A few dressed operators in place of all of T1 and T2: one C=S bond and two lone pairs of thioformamide with its H4–N–C–S dihedral at 60°

Thioformamide (CH₃NS, SMILES NC=S), turned about its N–C bond so that the dihedral H4–N–C–S is 60° (from 0°). Bond lengths in Å: C–S 1.63. We keep 8 electrons in 6 localized RHF/def2-SVP orbitals, and freeze the other 24. Filled in the mean field: 1 = σ(C–S), 2 = s(S), 3 = π(C–S), 4 = p(S). Empty: 5 = π*(C–S), 6 = σ*(C–S).

H = Σ h_pq E_pq + ½ Σ (pq|rs)(E_pq E_rs − δ_qr E_ps), where E_pq = a_p†a_q + b_p†b_q, and a and b annihilate up and down electrons. Our bounds are for this finite model, defined by these rounded integrals, with h_pq = h_qp, (pq|rs) = (qp|rs) = (rs|pq) and all others zero. Repulsion integrals under 4 were replaced by their mean field. All energies are in millihartree.
h11 = −3891, h22 = −3495, h33 = −3086, h44 = −3148, h55 = −2655, h66 = −2829, h12 = −242, h13 = 16, h14 = −10, h15 = 13, h16 = 165, h23 = 8, h26 = 179, h34 = 2, h35 = 214, h36 = −5, h56 = −44
(11|11) = 695, (11|22) = 361, (11|33) = 453, (11|44) = 406, (11|55) = 457, (11|66) = 567, (22|22) = 556, (22|33) = 378, (22|44) = 458, (22|55) = 323, (22|66) = 396, (33|33) = 408, (33|44) = 371, (33|55) = 390, (33|66) = 418, (44|44) = 467, (44|55) = 323, (44|66) = 397, (55|55) = 456, (55|66) = 434, (66|66) = 522
(12|12) = 12, (13|13) = 52, (14|14) = 28, (15|15) = 22, (16|16) = 123, (23|23) = 50, (24|24) = 89, (25|25) = 38, (26|26) = 49, (34|34) = 18, (35|35) = 108, (36|36) = 24, (45|45) = 9, (46|46) = 24, (56|56) = 30
(11|12) = 20, (11|14) = 4, (11|15) = −7, (11|16) = 60, (11|26) = −79, (11|35) = 46, (11|36) = 5, (22|13) = −4, (22|16) = −76, (22|26) = 35, (22|35) = −102, (22|56) = 9, (33|12) = 17, (33|26) = −38, (33|35) = −10, (44|12) = 20, (44|13) = −4, (44|16) = −60, (44|26) = −19, (44|35) = −65, (44|56) = 6, (55|16) = 67, (55|26) = −40, (55|35) = 69, (66|12) = 9, (66|15) = −5, (66|16) = 43, (66|26) = −47, (66|35) = 24
(12|16) = −20, (12|26) = −18, (12|35) = −11, (13|15) = 15, (13|16) = 6, (13|23) = 22, (13|25) = −21, (13|35) = 6, (13|36) = −7, (13|56) = 33, (14|24) = 25, (14|46) = −21, (15|23) = −5, (15|36) = 18, (15|56) = 16, (16|26) = −13, (16|35) = 87, (16|56) = −6, (23|25) = −42, (23|36) = −17, (23|56) = 10, (24|46) = −22, (25|36) = 9, (25|56) = −12, (26|35) = −18, (34|45) = −12, (35|56) = −5

Can we bound the energy E of the lowest singlet to within 0.15 with a few well-chosen sums of cubic operators? The variational 2-RDM (two-electron reduced density matrix) lower bound, or bootstrap, is a semidefinite program. Its unknowns are the one- and two-body moments (expectation values), and it minimizes ⟨H⟩ under conditions that the true state meets. The moments that it finds, the minimizer, need not be those of any state. They can be taken real, and averaged over spin rotations. We start with the sum rules ⟨N⟩ = 8, ⟨E_pq N⟩ = 8⟨E_pq⟩ and ⟨S²⟩ = 0, and with ⟨O†O⟩ ≥ 0 for every O that removes two electrons (the P condition), adds two (Q) or moves one (G). The three-index conditions T1 and T2 are large, so we impose them only on a few chosen operators, such as eigenvectors of their matrices at the current minimizer. Each can give a separate inequality, or a row of a small matrix, which covers their combinations too. At each step we try further conditions, shortlist them by their results, and from that list keep the cheapest that meets the target, or else the cheapest that gains at least three quarters as much as the best.

For orbital 1, say, α1 = a1†a1, β1 = b1†b1, α1′ = 1 − α1, n1 = E11, m1 = 2 − n1, S1 is its spin, and z1 and d1 project on zero and double occupation. A configuration lists the number of electrons in each orbital. The upper bound comes from a trial state, here the lowest singlet eigenvector, at −15950.222. Its main configurations, with their weights rounded down, are 222200 95.4%, 220220 2.3%, 121211 1.0%, 022202 0.34%, 221210 0.34%, 211211 0.15%. Numbers are computed in floating point unless they are called proved. Proved bounds are rounded outwards. Unproved energies and gains can be off by 1 in their last digit, as we round them so that they add up. Working uses the printed numbers, an expectation value given without working uses the unrounded moments, and a 0 may be a small number rounded.

Step 1. P, Q and G give −15952.119, which leaves a gap of 1.897. We show a few of the moments, rounded, in units of 10⁻⁴. We mostly pick ones that differ a lot from the trial state's, or that a test below depends on.
moment | meaning | trial state | minimizer
n5 | electrons in π*(C–S) | 659 | 711
z3 | π(C–S) empty | 246 | 270
m1n6 | holes in σ(C–S) times electrons in σ*(C–S) | 265 | 305
m3n5 | holes in π(C–S) times electrons in π*(C–S) | 1125 | 1231
n5n6 | electrons in π*(C–S) times electrons in σ*(C–S) | 140 | 205
E61² | a pair from σ(C–S) to σ*(C–S) | −1199 | −1275
E61E53 | electrons from σ(C–S) to σ*(C–S) and from π(C–S) to π*(C–S) | −1872 | −1954
Against the trial state, the minimizer changes the terms of H that move no electrons by +3.22. Among the others, it saves most on moving two electrons from σ(C–S) and π(C–S) to π*(C–S) and σ*(C–S) (−1.51), then a pair from σ(C–S) to σ*(C–S) (−0.93), then an electron from π(C–S) to π*(C–S) (−0.86).

Erdahl's T1 condition is ⟨O†O + OO†⟩ ≥ 0 for any sum O of products of three annihilators. The three-body terms cancel. T2 is like T1, but for products of a creator followed by two annihilators.
We count one eigenvector for each spin multiplet, and mark the quartets with a star. T1's lowest eigenvalues are −34, −29, −22, −15, −7.0, −4.5, −2.8. T2's lowest eigenvalues are −52, −49, −46, −45, −34, −31*, −30. The lowest eigenvector of T2 begins 0.44 a3†a5b3 + 0.37 b5†b5b3 + 0.36 a5†b5a3 + 0.28 a3†a6b1 − 0.28 a3†b5a3. These terms carry 62% of its weight, and on their own give ⟨O†O + OO†⟩ = 664, so the small terms are what makes it negative.

To find the numbered tests, we scan thousands of simple three-index inequalities at the minimizer, and pick a few that it breaks, favouring short ones with a large estimated gain.

(1) This tests the amplitude for moving two electrons from π(C–S) and π*(C–S) to σ(C–S) and σ*(C–S) with the T2 operators u = b3†a1a6, v = b3†a3a5 and w = b1†a1a5, writing (u,v) for ⟨u†v + vu†⟩.
(u,u) = ⟨α1β3′α6 + α1′β3α6′⟩ = ⟨½ m1 − ¼ m1m3 − ¼ m1n6 + ¼ m3n6 + ⅓ S1·S3 + ⅓ S1·S6 + ⅓ S3·S6⟩ = ½(203) − ¼(150) − ¼(305) + ¼(171) + ⅓(−40) + ⅓(−67) + ⅓(21) ≈ 1.8
(v,v) = ⟨α3β3′α5 + α3′β3α5′⟩ = ⟨½ m3 − z3 + ⅔ S3·S5⟩ = ½(685) − 270 + ⅔(−91) ≈ 11.8
(w,w) = ⟨α1β1′α5 + α1′β1α5′⟩ = ⟨½ m1 − z1 + ⅔ S1·S5⟩ = ½(203) − 44 + ⅔(22) ≈ 72
(u,v) = ⟨a1†a6†a5a3⟩ = ⟨⅙ E13E65 − ⅙ E63E15⟩ = ⅙(−53) − ⅙(−33) ≈ −3.3
(u,w) = ⟨−a6†b1†b3a5⟩ = ⟨−⅓ E13E65 − ⅙ E63E15⟩ = −⅓(−53) − ⅙(−33) ≈ 23.2
(v,w) = ⟨−a1†b3†b1a3⟩ = ⟨⅔ S1·S3⟩ = ⅔(−40) ≈ −26.7
For O = 4u − 3v − 2w, (O,O) = 16(1.8) + 9(11.8) + 4(72) − 24(−3.3) − 16(23.2) + 12(−26.7) ≈ −189, which is impossible. The trial state gives 71.

T2′ extends T2 by letting each of its two squares add its own single annihilators, on any of the same orbitals, to O. Three sets in braces give the orbitals for each of O's three factors. Hastings's perturbative operators are [T, a_p] for empty p and [T†, a_p] for filled p, where T = ½ Σ (pi|qj) E_pi E_qj/(ε_i + ε_j − ε_p − ε_q), over filled i, j and empty p, q, has the double excitations of first-order perturbation theory, and ε is the diagonal of the Fock matrix.
A condition's cost is its number of Lagrange multipliers: one for an equation or inequality, and r(r + 1)/2 for each spin block with r rows, which makes 2034 for P, Q and G. Its gain is the rise in the bound when we add it and solve again.
To search for good orbitals for a type of condition, we estimate the gains of many choices, solve with up to three of the most promising, and list the best. Other candidates may just take the orbitals of a numbered test. In all we solve with 13 conditions, and list 12.
condition | cost | gain
lowest T1 eigenvector | 1 | 0.310
lowest T2 eigenvector | 1 | 0.348
5 lowest T1 eigenvectors as separate inequalities | 5 | 0.417
5 lowest T2 eigenvectors as separate inequalities | 5 | 0.373
(1) with any coefficients | 6 | 0.170
5 lowest T1 eigenvectors as one matrix | 15 | 0.447
5 lowest T2 eigenvectors as one matrix | 15 | 0.402
10 lowest T2 eigenvectors as one matrix | 39 | 0.579
T2 on {1,2,6}†{5}{3,5} | 51 | 0.082
10 lowest T1 eigenvectors as one matrix | 55 | 0.553
T2′ on the commutators [H, a_p] | 171 | 0.000
T2′ on the perturbative operators | 171 | 0.047
We keep the 5 lowest T1 eigenvectors as one matrix, and the gap falls to 1.450.

Step 2.
moment | meaning | trial state | minimizer
n5 | electrons in π*(C–S) | 659 | 702
S1·S3 | spin correlation of σ(C–S) and π(C–S) | −38 | −51
S1·S6 | spin correlation of σ(C–S) and σ*(C–S) | −66 | −71
E53² | a pair from π(C–S) to π*(C–S) | −3033 | −3123
E51E63 | electrons from σ(C–S) to π*(C–S) and from π(C–S) to σ*(C–S) | 284 | 208

T1's lowest eigenvalues are −13, −8.8, −7.6, −5.4, −4.9, −4.0, −2.7. T2's lowest eigenvalues are −23, −22, −19, −17, −14*, −14, −13. The lowest eigenvector of T2 begins 0.40 a5†b5a1 − 0.33 a3†a5b1 − 0.27 a1†b1a1 − 0.22 a5†a6b5 + 0.21 b5†b5b1. These terms carry 43% of its weight, and on their own give ⟨O†O + OO†⟩ = 759.

(2) This tests the spins and occupations of σ(C–S), π(C–S) and σ*(C–S) with the T2 operators u = b1†a1a3, v = b6†a3a6 and w = b2†a2a3.
(u,u) = ⟨α1β1′α3 + α1′β1α3′⟩ = ⟨½ m1 − z1 + ⅔ S1·S3⟩ = ½(198) − 41 + ⅔(−51) = 24
(v,v) = ⟨α3α6β6′ + α3′α6′β6⟩ = ⟨½ n6 − d6 + ⅔ S3·S6⟩ = ½(245) − 59 + ⅔(28) ≈ 82
(w,w) = ⟨α2β2′α3 + α2′β2α3′⟩ = ⟨½ m2 − z2 + ⅔ S2·S3⟩ = ½(51) − 16 + ⅔(2) ≈ 10.8
(u,v) = ⟨a1†b6†b1a6⟩ = ⟨−⅔ S1·S6⟩ = −⅔(−71) ≈ 47
(u,w) = ⟨−a1†b2†b1a2⟩ = ⟨⅔ S1·S2⟩ = ⅔(−1) ≈ −0.7
(v,w) = ⟨a2†b6†b2a6⟩ = ⟨−⅔ S2·S6⟩ = −⅔(−12) = 8
For O = 6u − 4v + 3w, (O,O) = 36(24) + 16(82) + 9(10.8) − 48(47) + 36(−0.7) − 24(8) = −200, which is impossible. The trial state gives 44. Mixing in 200/244 ≈ 82% of the trial state would repair it, so alone it can close at most that much of the gap.

Eigenvectors halfway to the trial state are taken at the mean of its moments and the minimizer's.
We solve with 12 conditions, and list 10.
condition | cost | gain
lowest T1 eigenvector | 1 | 0.092
lowest T2 eigenvector | 1 | 0.109
(2) alone | 1 | 0.068
5 lowest T1 eigenvectors as separate inequalities | 5 | 0.144
5 lowest T2 eigenvectors as separate inequalities | 5 | 0.155
5 lowest T2 eigenvectors as one matrix | 11 | 0.171
5 lowest T2 eigenvectors halfway to the trial state as one matrix | 11 | 0.178
5 lowest T1 eigenvectors as one matrix | 15 | 0.210
5 lowest T1 eigenvectors in one matrix with those kept | 55 | 0.255
T1 on {6}{3,5}{1,2,6} | 65 | 0.059
We keep the 5 lowest T1 eigenvectors as one matrix, and the gap falls to 1.240.

Step 3. The unit is now 10⁻⁵.
moment | meaning | trial state | minimizer
n5 | electrons in π*(C–S) | 6591 | 6892
z4 | p(S) empty | 35 | 51
S1·S2 | spin correlation of σ(C–S) and s(S) | −40 | −2
S4·S5 | spin correlation of p(S) and π*(C–S) | 0 | −37
E61E53 | electrons from σ(C–S) to σ*(C–S) and from π(C–S) to π*(C–S) | −18723 | −19506

T1's lowest eigenvalues are −67, −44, −42, −36, −31, −21, −16. T2's lowest eigenvalues are −115, −110, −103, −95, −91, −89, −87. The lowest eigenvector of T2 begins 0.27 b1†b6b2 − 0.27 b1†b6b1 − 0.24 a1†b6a1 + 0.22 a1†b6a2 − 0.20 b6†b5b3. These terms carry 29% of its weight, and on their own give ⟨O†O + OO†⟩ = 25661.

(3) This tests a diagonal element of T2 on p(S) and π*(C–S), with u = b4†a4a5.
(u,u) = ⟨α4β4′α5 + α4′β4α5′⟩ = ⟨½ m4 − z4 + ⅔ S4·S5⟩ = ½(118) − 51 + ⅔(−37) ≈ −16.7, which is impossible. The trial state gives 0.1.

condition | cost | gain
lowest T1 eigenvector | 1 | 0.088
lowest T2 eigenvector | 1 | 0.166
T2 on {4}†{4}{5} | 4 | 0.016
5 lowest T1 eigenvectors as separate inequalities | 5 | 0.119
5 lowest T2 eigenvectors as separate inequalities | 5 | 0.318
5 lowest T1 eigenvectors as one matrix | 15 | 0.140
5 lowest T2 eigenvectors as one matrix | 15 | 0.390
5 lowest T2 eigenvectors halfway to the trial state as one matrix | 15 | 0.419
5 lowest T1 eigenvectors in one matrix with those kept | 120 | 0.231
We keep the 5 lowest T2 eigenvectors as separate inequalities, and the gap falls to 0.922.

Step 4. The unit is now 10⁻⁴.
moment | meaning | trial state | minimizer
m3 | holes in π(C–S) | 646 | 673
n5 | electrons in π*(C–S) | 659 | 689
z4 | p(S) empty | 3 | 4
S4·S5 | spin correlation of p(S) and π*(C–S) | 0 | −1
E53² | a pair from π(C–S) to π*(C–S) | −3033 | −3118
Against the trial state, the minimizer changes the terms of H that move no electrons by +1.70. Among the others, it saves most on moving a pair from π(C–S) to π*(C–S) (−0.92), then a pair from σ(C–S) to σ*(C–S) (−0.52), then two electrons from σ(C–S) and π(C–S) to π*(C–S) and σ*(C–S) (−0.43).

T1's lowest eigenvalues are −4.5, −4.3, −3.3, −2.9, −1.7, −1.2, −0.8. T2's lowest eigenvalues are −12, −11, −10, −9.5, −7.3, −6.9, −6.5. The lowest eigenvector of T2 begins 0.38 a3†a5b3 + 0.32 b5†b5b3 + 0.24 a5†b5a3 − 0.21 a5†b6a3 + 0.20 b3†b5b3. These terms carry 39% of its weight, and on their own give ⟨O†O + OO†⟩ = 555.

(4) This tests the amplitude for moving an electron from π(C–S) to π*(C–S) with the T2 operators u = b4†a4a5 and v = b4†a3a4.
(u,u) = ⟨α4β4′α5 + α4′β4α5′⟩ = ⟨½ m4 − z4 + ⅔ S4·S5⟩ = ½(8) − 4 + ⅔(−1) ≈ −0.7, which is already impossible
(v,v) = ⟨α3α4β4′ + α3′α4′β4⟩ = ⟨½ m4 − z4 + ⅔ S3·S4⟩ = ½(8) − 4 + ⅔(0) = 0
(u,v) = ⟨a5†a3α4′ − a5†a3β4′⟩ = ⟨−⅙ E53m4 + ⅓ E54E43⟩ = −⅙(−2) + ⅓(−1) = 0
For O = 3u − v, (O,O) = 9(−0.7) + 0 − 6(0) = −6.3, which is impossible. The trial state gives 0.1.

condition | cost | gain
lowest T1 eigenvector | 1 | 0.028
lowest T2 eigenvector | 1 | 0.046
(4) with any coefficients | 3 | 0.003
5 lowest T1 eigenvectors as separate inequalities | 5 | 0.066
5 lowest T2 eigenvectors as separate inequalities | 5 | 0.098
5 lowest T1 eigenvectors as one matrix | 15 | 0.085
5 lowest T2 eigenvectors as one matrix | 15 | 0.107
5 lowest T2 eigenvectors in one matrix with those kept | 55 | 0.223
5 lowest T1 eigenvectors in one matrix with those kept | 120 | 0.131
We keep the 5 lowest T2 eigenvectors in one matrix with those kept, and the gap falls to 0.699.

Step 5. The unit is now 10⁻⁵.
moment | meaning | trial state | minimizer
z4 | p(S) empty | 35 | 43
S3·S6 | spin correlation of π(C–S) and σ*(C–S) | 214 | 251
S4·S5 | spin correlation of p(S) and π*(C–S) | 0 | −11
S5·S6 | spin correlation of π*(C–S) and σ*(C–S) | −363 | −416
E52² | a pair from s(S) to π*(C–S) | −4590 | −5342

T1's lowest eigenvalues are −55, −36, −31, −28, −19, −10, −4.2. T2's lowest eigenvalues are −92, −77, −71, −67, −58, −53*, −53. The lowest eigenvector of T2 begins 0.41 a3†a6b3 − 0.35 a6†b5a3 − 0.30 b6†b5b3 − 0.26 a3†b6a3 + 0.24 a6†b6a6. These terms carry 51% of its weight, and on their own give ⟨O†O + OO†⟩ = 6651.

(5) This tests the amplitude for moving an electron from π(C–S) to π*(C–S) with the T2 operators u = b4†a4a5, v = b4†a3a4 and w = b4†a1a4.
(u,u) = ⟨α4β4′α5 + α4′β4α5′⟩ = ⟨½ m4 − z4 + ⅔ S4·S5⟩ = ½(91) − 43 + ⅔(−11) ≈ −4.8, which is already impossible
(v,v) = ⟨α3α4β4′ + α3′α4′β4⟩ = ⟨½ m4 − z4 + ⅔ S3·S4⟩ = ½(91) − 43 + ⅔(−2) ≈ 1.2
(w,w) = ⟨α1α4β4′ + α1′α4′β4⟩ = ⟨½ m4 − z4 + ⅔ S1·S4⟩ = ½(91) − 43 + ⅔(5) ≈ 5.8
(u,v) = ⟨a5†a3α4′ − a5†a3β4′⟩ = ⟨−⅙ E53m4 + ⅓ E54E43⟩ = −⅙(−21) + ⅓(−2) ≈ 2.8
(u,w) = ⟨a5†a1α4′ − a5†a1β4′⟩ = ⟨−⅙ E51m4 + ⅓ E54E41⟩ = −⅙(−3) + ⅓(−5) ≈ −1.2
(v,w) = ⟨−a3†a1α4′ + a3†a1β4′⟩ = ⟨⅙ E31m4 − ⅓ E34E41⟩ = ⅙(−4) − ⅓(−4) ≈ 0.7
For O = 5u − 2v + w, (O,O) = 25(−4.8) + 4(1.2) + 5.8 − 20(2.8) + 10(−1.2) − 4(0.7) ≈ −180, which is impossible. The trial state gives 1.9.

condition | cost | gain
lowest T1 eigenvector | 1 | 0.032
(5) alone | 1 | 0.011
5 lowest T1 eigenvectors as separate inequalities | 5 | 0.035
5 lowest T2 eigenvectors as separate inequalities | 5 | 0.061
5 lowest T1 eigenvectors as one matrix | 15 | 0.047
5 lowest T2 eigenvectors as one matrix | 15 | 0.068
5 lowest T2 eigenvectors halfway to the trial state as one matrix | 15 | 0.082
5 lowest T1 eigenvectors in one matrix with those kept | 120 | 0.078
5 lowest T2 eigenvectors in one matrix with those kept | 120 | 0.110
We keep the 5 lowest T2 eigenvectors in one matrix with those kept, and the gap falls to 0.589.

Step 6.
moment | meaning | trial state | minimizer
m3 | holes in π(C–S) | 6458 | 6219
z4 | p(S) empty | 35 | 41
S3·S5 | spin correlation of π(C–S) and π*(C–S) | −1010 | −907
E61² | a pair from σ(C–S) to σ*(C–S) | −11991 | −12218
E53m4 | an electron from π(C–S) to π*(C–S), times holes in p(S) | −7 | −20

T1's lowest eigenvalues are −23, −17, −14, −12, −7.9, −2.0. T2's lowest eigenvalues are −40, −37, −34, −32, −31, −29, −28*. The lowest eigenvector of T2 begins 0.49 b5†b5b3 + 0.29 a5†b5a3 − 0.22 a5†b6a1 + 0.20 a5†a5b3 + 0.19 a5†a6b1. These terms carry 45% of its weight, and on their own give ⟨O†O + OO†⟩ = 1693.

(6) This tests the amplitude for moving an electron from π(C–S) to π*(C–S) with the T2 operators u = b4†a3a4 and v = b4†a4a5.
(u,u) = ⟨α3α4β4′ + α3′α4′β4⟩ = ⟨½ m4 − z4 + ⅔ S3·S4⟩ = ½(86) − 41 + ⅔(−3) = 0
(v,v) = ⟨α4β4′α5 + α4′β4α5′⟩ = ⟨½ m4 − z4 + ⅔ S4·S5⟩ = ½(86) − 41 + ⅔(−6) = −2, which is already impossible
(u,v) = ⟨a5†a3α4′ − a5†a3β4′⟩ = ⟨−⅙ E53m4 + ⅓ E54E43⟩ = −⅙(−20) + ⅓(1) ≈ 3.7
For O = u − v, (O,O) = 0 + (−2) − 2(3.7) = −9.4, which is impossible. The trial state gives 0.1.

condition | cost | gain
(6) with any coefficients | 3 | 0.009
5 lowest T1 eigenvectors as separate inequalities | 5 | 0.022
5 lowest T2 eigenvectors as separate inequalities | 5 | 0.046
4 lowest T1 eigenvectors halfway to the trial state as one matrix | 10 | 0.032
5 lowest T1 eigenvectors as one matrix | 15 | 0.028
5 lowest T2 eigenvectors as one matrix | 15 | 0.101
10 lowest T2 eigenvectors as one matrix | 46 | 0.130
5 lowest T1 eigenvectors in one matrix with those kept | 120 | 0.044
5 lowest T2 eigenvectors in one matrix with those kept | 210 | 0.132
We keep the 5 lowest T2 eigenvectors as one matrix, and the gap falls to 0.488.

We stop here, at our limit of six steps.

These six additions cost 225, and fall short of the target. Leaving out each addition in turn would lose 0.002, 0.000, 0.000, 0.000, 0.161 and 0.101. For comparison, P, Q and G would leave 0.848 with all of T1 at a cost of 2695, or 0.036 with all of T2′ at a cost of 30201.

For the conditions that we kept, the Lagrange multipliers write H as a constant plus terms with nonnegative expectation values (a sum-of-squares certificate, too long to print). Rounding them and the trial state, checking in exact arithmetic and rounding the result outwards proves −15950.711 ≤ E ≤ −15950.222.
Evaluating the certificate in the trial state shows where the remaining gap is, rounded so as to add up: 0.011 in P, 0.090 in Q, 0.166 in G, 0.004 in step 1's addition, 0.167 in step 5's addition and 0.050 in step 6's addition. The other conditions have under 0.001 each.